Bounds on the magnetization of the site-dependent Hubbard model on a chain with four-rings and four sites per cell at n = 1

Spin-½ electrons move on an infinite one-dimensional lattice with sites A, B, C and D in each cell. Each cell's bonds, with the far end's cell offset in brackets, are of four types:
  α: A–B
  β: A–C, A–C(1)
  γ: C–D
  δ: A–B(1), B–A(1)
Coordination numbers are 5 for A, 3 for B and C, and 1 for D.

  H = −Σ_bonds t T_ij + Σ_sites (U/2) q_i²,

with T_ij = Σ_σ (c†_iσ c_jσ + h.c.) and q_i = n_i − 1. Here t = 1; U = 4 on A and D; U = 0 on B and C. There is n = 1 electron per site. Let m be twice the total Sᶻ per site, and e(m) the lowest energy per site at that m. How large can m be in a ground state, with and without a field term −b m?

Bounds are rounded outwards (lower ones down, upper ones up), and the lines' intercepts down; a tiny safety margin can shift even round values. Percentages come from the printed numbers, and the percentage of saturation is rounded up.

Lower bounds come from Anderson's argument. In a symmetry-averaged state equivalent terms have equal means, so one cell of H − 2bSᶻ has the same mean as any cluster operator h with the same total coefficient for each type of term. That mean is at least the lowest level of h over all particle numbers, or the sum of these if several clusters share h. The coefficients are optimized on the sites A0 B0 A1 C1 (I) and A0 B0 C0 D0 (II), and then on A0 B0 A1 B1 C1 D1 A2, there with T_ij and S_i·S_j allowed on further pairs (S_i the spin at i), in 2 s a point. Sites are named by position, so B1 is site B of cell 1. Upper bounds are from matrix-product states of bond dimension up to 56. The gap between the two is given relative to the energy 0.970 that the lowest trial state gains over uncorrelated sites, filled at random so as to minimize just the on-site terms. These have energy 0.

At m = 1/4, with sites numbered from 1 as listed, the coefficients on four sites, at b = 0.48, round to
  h on I = −0.92 T_12 − 0.62 T_14 − 1.2 T_34 − 2 T_23 − 0.01 q_1² + 1.97 q_3² + 0.46 Sᶻ_1 − 1.25 Sᶻ_3 − 0.89 Sᶻ_2 + 0.37 Sᶻ_4.
  h on II = −0.08 T_12 − 0.18 T_13 − T_34 + 0.04 q_1² + 2 q_4² − 0.17 Sᶻ_1 − 0.07 Sᶻ_2 − 1.33 Sᶻ_3 − 0.96 Sᶻ_4.
With 0, 1, 2, … electrons the lowest levels are about 1.96, −2.17, −4.37, −4.450, −4.454, −4.450, −4.37, −2.17, 1.96 on I; 2.04, −0.88, −1.26, −1.451, −1.457, −1.451, −1.26, −0.88, 2.04 on II. The proved minima give e ≥ [−4.4538 − 1.4575 + 0.48]/4 ≥ −1.358. A separate certificate, not shown, has less rounded coefficients, and its own minima over all particle numbers give −1.357.

At m = 5/6, the coefficients on four sites, at b = 3.08, round to
  h on I = −T_12 − 0.64 T_14 − 1.35 T_34 − 2 T_23 + 0.51 q_1² + 1.49 q_3² − 2.03 Sᶻ_1 − 4.12 Sᶻ_3 − 6.16 Sᶻ_2 − 5.74 Sᶻ_4.
  h on II = −0.01 T_13 − T_34 + 2 q_4² − 0.01 Sᶻ_1 − 0.42 Sᶻ_3 − 6.16 Sᶻ_4.
The levels are about 2.00, −3.86, −6.80, −8.82, −9.025, −8.82, −6.80, −3.86, 2.00 on I; 2.00, −3.277, −3.297, −3.300, −3.300, −3.300, −3.297, −3.277, 2.00 on II. The proved minima give e ≥ [−9.0251 − 3.2998 + 3.08 × 10/3]/4 ≥ −0.515. A separate certificate with less rounded coefficients gives −0.513.

The table's other lower bounds, including all those on 7 sites, come from separate certificates that are not shown. Unless stated otherwise, what follows uses the better lower bound in each row. Full polarization is m = 1. Each certificate holds at every m, as a line of slope b below e(m).
m | lower bound, 4 sites | lower bound, 7 sites | upper bound | gap | the better bound's line
0 | −1.411 | −1.178 | −0.970 | 21% | −1.178
1/4 | −1.357 | −1.131 | −0.906 | 23% | −1.236 + 0.419m
1/2 | −1.226 | −1.006 | −0.814 | 20% | −1.293 + 0.573m
2/3 | −1.026 | −0.859 | −0.680 | 18% | −1.728 + 1.303m
3/4 | −0.770 | −0.726 | −0.584 | 15% | −2.103 + 1.835m
5/6 | −0.513 | −0.497 | −0.435 | 6.4% | −2.98 + 2.979m
The fully polarized state is a single product state, with e(1) = 0 exactly.

Without a field, no line may lie above a trial energy at the ground state's m. Here the state with m = 0 reaches −0.970, so m ≤ (−0.970 + 1.293)/0.573 ≤ 0.57. That is 57% of saturation at most. By convexity and spin reversal e(0) is the minimum, so full polarization costs at least 0.000 + 0.970 = 0.97 and at most 0.000 + 1.178 = 1.178 per site. To beat the state with m = 5/6, saturation needs b ≥ (0.000 + 0.435)/(1/6) ≥ 2.610.

In a field, m minimizes e − bm. A line a + sm and a trial value Φ of e − bm then require a + (s − b)m ≤ Φ.
  At b = 0.6 the state with m = 1/2 reaches −1.114, so m ≤ (−1.114 + 2.980)/(2.979 − 0.6) ≤ 0.79.
  At b = 1.2 the state with m = 3/4 reaches −1.484, so m ≥ (−1.484 + 1.236)/(0.419 − 1.2) ≥ 0.31 and m ≤ (−1.484 + 2.980)/(2.979 − 1.2) ≤ 0.85.
  At b = 1.8 the state with m = 5/6 reaches −1.935, so m ≥ (−1.935 + 1.293)/(0.573 − 1.8) ≥ 0.52 and m ≤ (−1.935 + 2.980)/(2.979 − 1.8) ≤ 0.89.
  At b = 2.4 the state with m = 5/6 reaches −2.435, so m ≥ (−2.435 + 1.728)/(1.303 − 2.4) ≥ 0.64 and m ≤ (−2.435 + 2.980)/(2.979 − 2.4) ≤ 0.95.

Convexity also brackets the field that holds a given m between chords (lower limits under 0.01 are left out):
  m = 1/4: b ≤ (−0.680 + 1.131)/(5/12) ≤ 1.09
  m = 1/2: b ≤ (−0.584 + 1.006)/0.25 ≤ 1.69
  m = 2/3: b ≥ (−0.859 + 0.970)/(2/3) ≥ 0.16 and b ≤ (−0.435 + 0.859)/(1/6) ≤ 2.55
  m = 3/4: b ≥ (−0.726 + 0.906)/0.5 ≥ 0.36 and b ≤ (0.000 + 0.726)/0.25 ≤ 2.91
  m = 5/6: b ≥ (−0.497 + 0.680)/(1/6) ≥ 1.09 and b ≤ (0.000 + 0.497)/(1/6) ≤ 2.99